Bose–Hubbard model on the square lattice at fixed chemical potential: moment bootstrap

Each site of the infinite square lattice holds any number of bosons, n = b†b. A site has 4 neighbours.
H = −Σ_⟨ij⟩ (b_i†b_j + h.c.) + 6 Σ n_i(n_i − 1) − 4 Σ n_i.
Bound e, the lowest energy per site over all particle numbers.

Bounds and proved ranges are rounded outwards (lower ends down, upper ends up). Gaps come from the rounded bounds.

For a first lower bound, dropping (b_i − b_j)†(b_i − b_j) ≥ 0 from every bond leaves 6n(n − 1) − 8n on each site. For n = 0, 1, 2, … this convex function starts 0, −8, −4, 12, so e ≥ −8.

Trial states give the upper bounds −4.805 from a mean-field product with ⟨n⟩ = 1.01 and |⟨b⟩| = 0.80; −4.878 from a product of clusters of 4 sites.

The bootstrap works with the moments of a large periodic lattice's ground state, which stays a ground state when averaged over the space group, complex conjugation and the global phase. Let 1 be a neighbour of site 0, and average over the choices. Then
e = −4⟨n⟩ + 6⟨b†²b²⟩ − 4⟨b₀†b₁⟩.
Minimizing this under constraints that the ground state obeys gives a lower bound. For any operators O, the matrix ⟨O†O′⟩ is positive (positivity), and ⟨[H, O]⟩ = 0 (stationarity). As no O can lower the energy, the matrix G(O, O′) = ½⟨O†[H, O′] + O′†[H, O]⟩ is positive too (stability). For example,
G(b, b) = 4⟨n⟩ − 12⟨b†²b²⟩ + 4⟨b₀†b₁⟩
G(b†, b†) = −4 + 20⟨n⟩ + 12⟨b†²b²⟩ − 4⟨b₀†b₁⟩
G(n, n) = 4⟨b₀†b₁⟩
G(b², b²) = −4⟨b†²b²⟩ − 24⟨b†³b³⟩ + 8⟨b₀†²b₀b₁⟩
G(b†b², b†b²) = −8⟨b†²b²⟩ − 32⟨b†³b³⟩ − 12⟨b†⁴b⁴⟩ + 8⟨b₀†²b₀b₁⟩ + 4⟨b₀†³b₀²b₁⟩
G(b†², b†²) = 8 + 160⟨n⟩ + 148⟨b†²b²⟩ + 24⟨b†³b³⟩ − 16⟨b₀†b₁⟩ − 8⟨b₀†²b₀b₁⟩
G(b, b†b²) = −8⟨b†²b²⟩ − 12⟨b†³b³⟩ + 4⟨b₀†²b₀b₁⟩

The first rung is positivity for the operators 1, b₀², b₀³, and b, b† and n on site 0 and its 4 neighbours. Later rungs add stationarity and stability, which grow with the moments in use, and these groups of operators with their adjoints (not counting any that the first rung has):
hops (8 operators): b_i†b_j, n_j on bonds at site 0
far (40 operators): b within three steps
two-step (28 operators): b_i†b_k for two-step paths that contain site 0
cubics (42 operators): b_i, n_i b_i, n_i b_j, b_i†b_j² on the hops' bonds
pairs (17 operators): b_i², b_i b_j there
quartics (25 operators): b_i†²b_i², b_i†²b_i b_j, n_i n_j there
integers: ⟨O†(n₀ − m)(n₀ − m − 1)O′⟩ is positive, for m = 0…3 and O of degree 2 or less
Each dual certificate is checked in interval arithmetic. Its residual is controlled by a priori bounds ⟨b†ᵏbᵏ⟩ ≤ 1.7, 1.2, 0.59, 0.43, … for k = 1, 2, …, which follow from G(bᵏ, bᵏ) ≥ 0.

Each row keeps the earlier constraints. Where there was a choice, the first column shows the gap that each candidate would leave, and the best was taken. Gaps to −4.878 are relative to the size of the best trial state's hopping energy, which is 2.60.
gap if added | added | moments | largest matrix | e ≥ | gap | seconds (other candidates excluded)
– | first rung | 9 | 6 | −8.167 | 127% | 0.03
– | stationarity and stability | 14 | 6 | −8.167 | 127% | 0.03
hops 30%, far 127%, two-step 73%, cubics 33%, pairs 127%, quartics 102%, integers 120% | hops | 51 | 14 | −5.649 | 30% | 0.05
far 30%, two-step 24%, cubics 22%, pairs 26%, quartics 19%, integers 30% | quartics | 124 | 39 | −5.377 | 19% | 0.1
far 19%, two-step 15%, cubics 17%, pairs 19%, integers 18% | two-step | 254 | 67 | −5.264 | 15% | 0.4
far 15%, cubics 12%, pairs 14%, integers 14% | cubics | 377 | 67 | −5.201 | 12% | 0.8
far 10%, pairs 12%, integers 12% | far | 580 | 67 | −5.137 | 10% | 2
pairs 9.8%, integers 9.7% | integers | 592 | 67 | −5.131 | 9.7% | 3
– | pairs | 592 | 67 | −5.130 | 9.7% | 2
The last rung has 66 stationarity equations. Its gap is 22% without stability, 14%* without quartics, 14% without cubics, 13% without hops, 12% without far, 12% without two-step, 9.8% without stationarity, 9.8% without integers and still 9.7% without pairs. An asterisk means that the solver stalled short of the optimum, and the entry is the best that was certified with those constraints or some of them.

Some optimal moments of the first and last rungs follow. They are uncertified, and quantities at an optimum use their unrounded values. Extremizing a moment on the last rung, with the energy held below the best trial state's, proves a range for it. A dash marks a first-rung moment that isn't in e.
moment | first rung | last rung | proved range
⟨n⟩ | 1.17 | 1.03 | 0.91 to 1.12
⟨b†²b²⟩ | 0.19 | 0.28 | 0.11 to 0.40
⟨b₀†b₁⟩ | 1.17 | 0.67 | 0.42 to 0.78
⟨n₀n₁⟩ | – | 1.01 | 0.78 to 1.20
⟨b†³b³⟩ | – | 0.022 | 0.002 to 0.037
At the last optimum, G(b, b†b²)² ≤ G(b, b) G(b†b², b†b²) reads 0.762² ≤ 3.47 × 0.743. The bounds leave open whether the density is exactly 1. Maximizing e under the same constraints, with no trial state, gives e ≤ −3.660. In all, −5.130 ≤ e ≤ −4.878. Fitted to the last rung's moments, the operator A ≈ b₀ + 2.29n₀b₀ − 0.49 Σ_j b_j + 0.047n₀ Σ_j b_j − 0.24 Σ_j n_j b_j has ⟨A†A⟩ = 0.0051 before rounding, against 1.0 for its first term alone, so its square is a nearly tight constraint.

With stationarity, stability, hops, quartics and two-step added, at other chemical potentials:
coefficient of Σ n | e ≥ | trial state's e | ⟨n⟩
2 | −0.54 | −0.40 | 0.23 to 0.59
−1 | −2.53 | −2.18 | 0.54 to 0.97
−7 | −8.63 | −8.25 | 0.99 to 1.45
−10 | −12.85 | −12.38 | 1.26 to 1.72